The Neumann gap of a polyomino of 24 squares

· · · · · A ·
· · · B C D ·
· E · · · F G
· H I J K L M
N O P Q R S T
U V · · W X ·

With ∂ψ/∂n = 0 on the boundary of these 24 unit squares, the continuum −∇² has λ₁ = 0. Bound λ₂. Where is its eigenfunction steepest?

Bounds are rounded outwards (lower ones down, upper ones up). Widths come from the printed bounds.

Let m be the mean of ψ on a square. Over adjacent pairs, Σ(m − m′)² ≤ ∫|∇ψ|², and the variance within the squares is at most ∫|∇ψ|²/π². Adding the variances between and within them gives 1/λ₂ ≤ 1/a + 1/π², where a is the gap of the squares' graph Laplacian.

Dropping GM, OP, PQ, QR, RS, ST, UV and WX leaves a tree. Join every pair of squares by its path. By Cauchy–Schwarz, 24/a is at most the largest total length of the paths through one link.

link | smaller side | sizes | each side's summed distances to it | total length
JK | EHIJNOPQUV | 10, 14 | 25, 35 | 10×14 + 14×25 + 10×35 = 840
KL | ABCDFGLMSTX | 11, 13 | 21, 38 | 11×13 + 13×21 + 11×38 = 834
IJ | EHINOPUV | 8, 16 | 16, 50 | 8×16 + 16×16 + 8×50 = 784
HI | EHNOUV | 6, 18 | 9, 67 | 6×18 + 18×9 + 6×67 = 672
FL | ABCDFG | 6, 18 | 9, 57 | 6×18 + 18×9 + 6×57 = 612
HO | NOUV | 4, 20 | 4, 86 | 4×20 + 20×4 + 4×86 = 504
DF | ABCD | 4, 20 | 4, 76 | 4×20 + 20×4 + 4×76 = 464
NO | NU | 2, 22 | 1, 107 | 2×22 + 22×1 + 2×107 = 280
CD | BC | 2, 22 | 1, 97 | 2×22 + 22×1 + 2×97 = 260
LM | MT | 2, 22 | 1, 69 | 2×22 + 22×1 + 2×69 = 204
LS | SX | 2, 22 | 1, 69 | 2×22 + 22×1 + 2×69 = 204
KR | RW | 2, 22 | 1, 67 | 2×22 + 22×1 + 2×67 = 200
NU | U | 1, 23 | 0, 129 | 23 + 129 = 152
BC | B | 1, 23 | 0, 119 | 23 + 119 = 142
OV | V | 1, 23 | 0, 109 | 23 + 109 = 132
AD | A | 1, 23 | 0, 99 | 23 + 99 = 122
EH | E | 1, 23 | 0, 93 | 23 + 93 = 116
MT | T | 1, 23 | 0, 91 | 23 + 91 = 114
SX | X | 1, 23 | 0, 91 | 23 + 91 = 114
RW | W | 1, 23 | 0, 89 | 23 + 89 = 112
FG | G | 1, 23 | 0, 83 | 23 + 83 = 106
IP | P | 1, 23 | 0, 81 | 23 + 81 = 104
JQ | Q | 1, 23 | 0, 73 | 23 + 73 = 96

So a ≥ 1/35 and λ₂ ≥ 0.0284. The full Laplacian has the diagonal (1, 1, 2, 3, 1, 3, 2, 3, 3, 3, 3, 4, 3, 2, 4, 3, 3, 4, 4, 2, 2, 2, 2, 2). With 0.082 taken off it, the pivots are 0.918, 0.918, 0.829, 0.622, 0.918, 1.31, 1.15, 1.83, 2.37, 2.50, 2.52, 2.25, 0.827, 1.92, 2.70, 1.80, 1.54, 2.21, 1.54, −2.94, 1.25, 0.024, 1.73, 0.061. Only T's is negative, so a > 0.082 and λ₂ ≥ 0.0813. From above, try a bilinear ψ with these corner values:

  ·   ·   ·   ·   ·  18  18   ·
  ·   ·   ·  20  19  17  17   ·
  · −14 −14  20  19  15  12  10
  · −14 −13  −8  −2   6   9   9
−16 −15 −12  −8  −2   3   6   7
−17 −16 −14  −8  −1   2   4   6
−17 −16 −16   ·   1   2   3   ·

Summed from A to X, ∫|∇ψ|² = (6 + 6 + 64 + 96 + 4 + 252 + 34 + 28 + 124 + 216 + 276 + 108 + 40 + 12 + 52 + 160 + 256 + 100 + 52 + 28 + 6 + 16 + 34 + 16)/6 = 331, ∫ψ² = (11028 + 13692 + 11056 + 8418 + 6808 + 4086 + 3616 + 6574 + 3844 + 1008 + 192 + 1350 + 2182 + 9222 + 7336 + 4048 + 940 + 58 + 532 + 1204 + 9804 + 8656 + 52 + 280)/36 = 19331/6 and ∫ψ = −1. Without its mean, ψ gives λ₂ ≤ 0.103. On triangles of diameter h, Crouzeix–Raviart elements with Liu's correction, and conforming linear ones, give these lower and upper bounds:

h | edges | lower | upper | width/upper | time
1 | 161 | 0.087 | 0.104 | 16% | 10 ms
1/2 | 610 | 0.0918 | 0.0985 | 6.8% | 30 ms
1/4 | 2372 | 0.0937 | 0.0965 | 2.9% | 60 ms
1/8 | 9352 | 0.0945 | 0.0957 | 1.3% | 0.5 s (also bounding λ₃ to λ₆)

As the last mesh also gives λ₃ ≥ 0.246, the level is simple. An accurate trial state spends these percentages of its kinetic energy in each square, uncertified:

 ·  ·  ·  ·  · <1  ·
 ·  ·  ·  1  3  6  ·
 · <1  ·  ·  · 13  2
 ·  2  7  9 12  8  2
 1  3  8 10  6  3  1
<1  1  ·  ·  1  1  ·

F, K and Q take 35% of it, on 13% of the area.